Weighted clusters for the spin-1 bilinear-biquadratic model on a bond-depleted hyperkagome lattice, J = (1, 0.3), b = −0.5

Spins 1 sit on an infinite hyperkagome lattice with 1/4 of its bonds removed. Its 3D cell has six sites (A1 to A3, B1 to B3), and B2(−1,0,0) is B2 shifted by (−1,0,0) cells. Each cell's nine bonds form two symmetry classes:
class 1, J₁ = 1: A1–B1, A1–B2(−1,0,0), A2–B1(0,−1,0), A2–B3, A3–B2, A3–B3(1,1,1) (making chains)
class 2, J₂ = 0.3: A1–A2, A1–A3, A2–A3 (making triangles)
H = Σ J [Sᵢ·Sⱼ + b (Sᵢ·Sⱼ)²] counts each bond once, with b = −0.5 and ħ = 1. Bound the ground-state energy per site, e.

Bounds are rounded outwards (lower ones down, upper ones up). Unless stated otherwise, gaps and percentages come from the printed numbers.

Let c₁, c₂ be the means of ⟨S·S⟩ over each class and q₁, q₂ those of ⟨(S·S)²⟩ over each class. Then e = c₁ + 0.15 c₂ − 0.5 q₁ − 0.075 q₂. One bond has S·S = −2, −1, 1 at total spin 0, 1, 2, with levels −4, −1.5, 0.5 in class 1; −1.2, −0.45, 0.15 in class 2. Term by term, e ≥ −4 − (1/2) × 1.2 = −4.6000.

Any state bounds e from above. These repeat a unit along the given cell vectors, perhaps with commuting or disjoint gates on top, so that interval arithmetic can evaluate them on the infinite lattice.
optimized unit | repeated by | e ≤
18 unentangled spins | (1,2,1) (1,−1,0) (0,0,1) | −2.1924
three 6-site clusters | (1,2,1) (1,−1,0) (0,0,1) | −2.6856
three 6-site clusters joined by three 3-site gates | (1,2,1) (1,−1,0) (0,0,1) | −2.7656

For Anderson's cluster bound, spread one cell's total couplings, 6 for c₁, 0.9 for c₂, −3 for q₁ and −0.45 for q₂, over the matching terms in a cluster, to make an operator W. Averaged over its symmetry copies, ⟨W⟩ = 6e in the ground state, so e ≥ λ/6 for its lowest eigenvalue λ. The weights can be tuned, and other terms added with weights that cancel over equivalent places, since neither changes that average. These are six of 44 clusters tried with tuned weights, each the best trade-off of bound and simplicity in its size range, except V, picked as a weaker contrast:
I, a class-1 bond with two of its four neighbours: A1, B1, B2(−1,0,0), A3
II, A1 with its four neighbours: A1, A2, A3, B1, B2(−1,0,0)
III, a class-1 bond with its four neighbours and one further site: A1, B1, A3, A2, B2(−1,0,0), A2(0,1,0), B3(0,1,0)
IV, a class-1 bond with its four neighbours and two further sites: A1, B1, A3, A2, B2(−1,0,0), A2(0,1,0), B3(0,1,0), A3(−1,0,0)
V, a class-2 bond with four of its five neighbours and two further sites: A1, A2, B3, B2(−1,0,0), B1, B1(0,−1,0), A1(0,−1,0), A2(0,1,0)
VI, A1 with its four neighbours and four further sites: A1, A2, A3, B1, B2(−1,0,0), A2(0,1,0), A3(−1,0,0), B3(0,1,0), B3(0,1,1)

The table has certified lower bounds on e, with the number of free weights in brackets. The gap is from a row's best bound to the best trial state's energy, relative to 1.9989, that state's depth below the infinite-temperature energy −23/30.
cluster | sites | bonds by class | equal weights | tuned weights | added pair terms | added four-site terms | gap | seconds
I | 4 | 2+1 | −3.1140 | −3.1140 (2) | none free | none free | 17% | <0.1
II | 5 | 2+3 | −3.1629 | −3.0592 (2) | none free | none free | 15% | 0.2
III | 7 | 4+3 | −3.0883 | −2.9284 (10) | −2.9074 (18) | −2.9062 (30) | 7.0% | 1
IV | 8 | 5+3 | −3.1586 | −2.9152 (12) | −2.9043 (28) | −2.9037 (82) | 6.9% | 23
V | 8 | 6+1 | −3.2328 | −3.0554 (4) | none free | none free | 14% | 0.7
VI | 9 | 6+3 | −3.0498 | −2.8836 (6) | −2.8801 (10) | not run | 5.7% | 3
On VI, tuned weights close 58% of the gap from −3.0498 and added pair terms 1.2%. The 7 sites of III beat the 8 of V by 0.1492.

Number the sites of VI from 1 to 9. Each row's terms share its weight evenly.
for | terms | equal weight | mean in a ground state of that W | tuned weight
c₁ | 1–4, 1–5 | 2 | −1.378 | 3.28
c₁ | 4–6, 5–7 | 2 | −1.091 | 2.2
c₁ | 6–8, 7–9 | 2 | −1.708 | 0.52
c₂ | 1–2, 1–3 | 0.6 | −0.003 | 0.72
c₂ | 2–3 | 0.3 | −1.993 | 0.18
q₁ | 1–4, 1–5 | −1 | 2.706 | −1.61
q₁ | 4–6, 5–7 | −1 | 2.314 | −0.83
q₁ | 6–8, 7–9 | −1 | 3.305 | −0.56
q₂ | 1–2, 1–3 | −0.3 | 1.401 | −0.44
q₂ | 2–3 | −0.15 | 3.993 | −0.01
Equal weights let c₁ be −1.708 on 6–8 but −1.091 on the equivalent 4–6. Tuning gives these two terms the weights 0.26 and 1.1, and both means become −1.362 in a mixture of the tuned W's lowest states. For total Sᶻ = 1, 2, 3, 4, 5, W's lowest levels are −17.3075, −17.3075, −17.3075, −15.9811, −14.8064, and no other sector goes below the least of them. With these rounded weights, interval Cholesky factorization proves W ≥ −17.3076, so e ≥ −2.8846. The table's −2.8836 comes from a separate certificate, with the weights tuned to seven decimals.

That optimum still tells apart operators that the lattice makes equivalent. Added terms equalize the sets (a) and (b) in turn, each the best of up to four tried, using two of the four further free weights.
set | added terms | mean just before its turn | weight
(a) | S·S on 1–8, 1–9 | −0.731 | 1.068
(a) | S·S on 4–7, 5–6 | −0.774 | −1.068
(b) | S·S on 4–5 | 0.796 | −1.159
(b) | S·S on 4–8, 5–9 | 0.807 | 1.159
The ten earlier weights are now 2.76, 2.647, 0.593, 0.728, 0.172, −2.359, −0.286, −0.355, −0.434, −0.016. With this rounding, W ≥ −17.2876, so e ≥ −2.8813, a gain of 0.0033. With unrounded weights, the two steps bring 55% and 45% of the gain. The table's −2.8801 comes from a separate certificate, with all ten free weights tuned to seven decimals.

The best lower bound is the table's entry for VI with added pair terms, whose certificate isn't printed. So −2.8801 ≤ e ≤ −2.7656, which is 0.5732 to 0.6877 below the unentangled state's −2.1924. Diagonalizing 12 sites with periods (1,2,1) (1,0,0) (0,0,1) gives an uncertified −2.8466.
uncertified mean | optimum of cluster VI | best trial state | difference × coefficient in e
c₁ | −1.3632 | −1.3257 | 0.0375
c₂ | −0.4305 | −0.2524 | 0.0267
q₁ | 2.6639 | 2.5856 | 0.0392
q₂ | 1.6054 | 1.4573 | 0.0111
The last column adds up to 0.1145, which is cluster VI's gap.

Retuning cluster IV, without added terms, at other values of b gives these bounds, beside its uncertified means:
b | e ≥ | c₁ | c₂ | q₁ | q₂
−1.1 | −4.7102 | −1.32 | −0.37 | 2.78 | 1.63
−0.9 | −4.1064 | −1.34 | −0.39 | 2.76 | 1.63
−0.7 | −3.5074 | −1.36 | −0.41 | 2.74 | 1.62
−0.3 | −2.3330 | −1.40 | −0.46 | 2.64 | 1.61
−0.1 | −1.7659 | −1.41 | −0.48 | 2.55 | 1.60
0.3 | −0.7140 | −1.37 | −0.43 | 2.19 | 1.53
Used as a trial state at another b, the original ground state has energy e + (q₁ + 0.15 q₂)(b + 0.5), which can't be below that row's bound. Since e ≤ −2.7656, b = 0.3 gives q₁ + 0.15 q₂ ≥ (−0.7140 + 2.7656)/0.8 ≥ 2.564 and b = −1.1 gives q₁ + 0.15 q₂ ≤ (−4.7102 + 2.7656)/(−0.6) ≤ 3.241.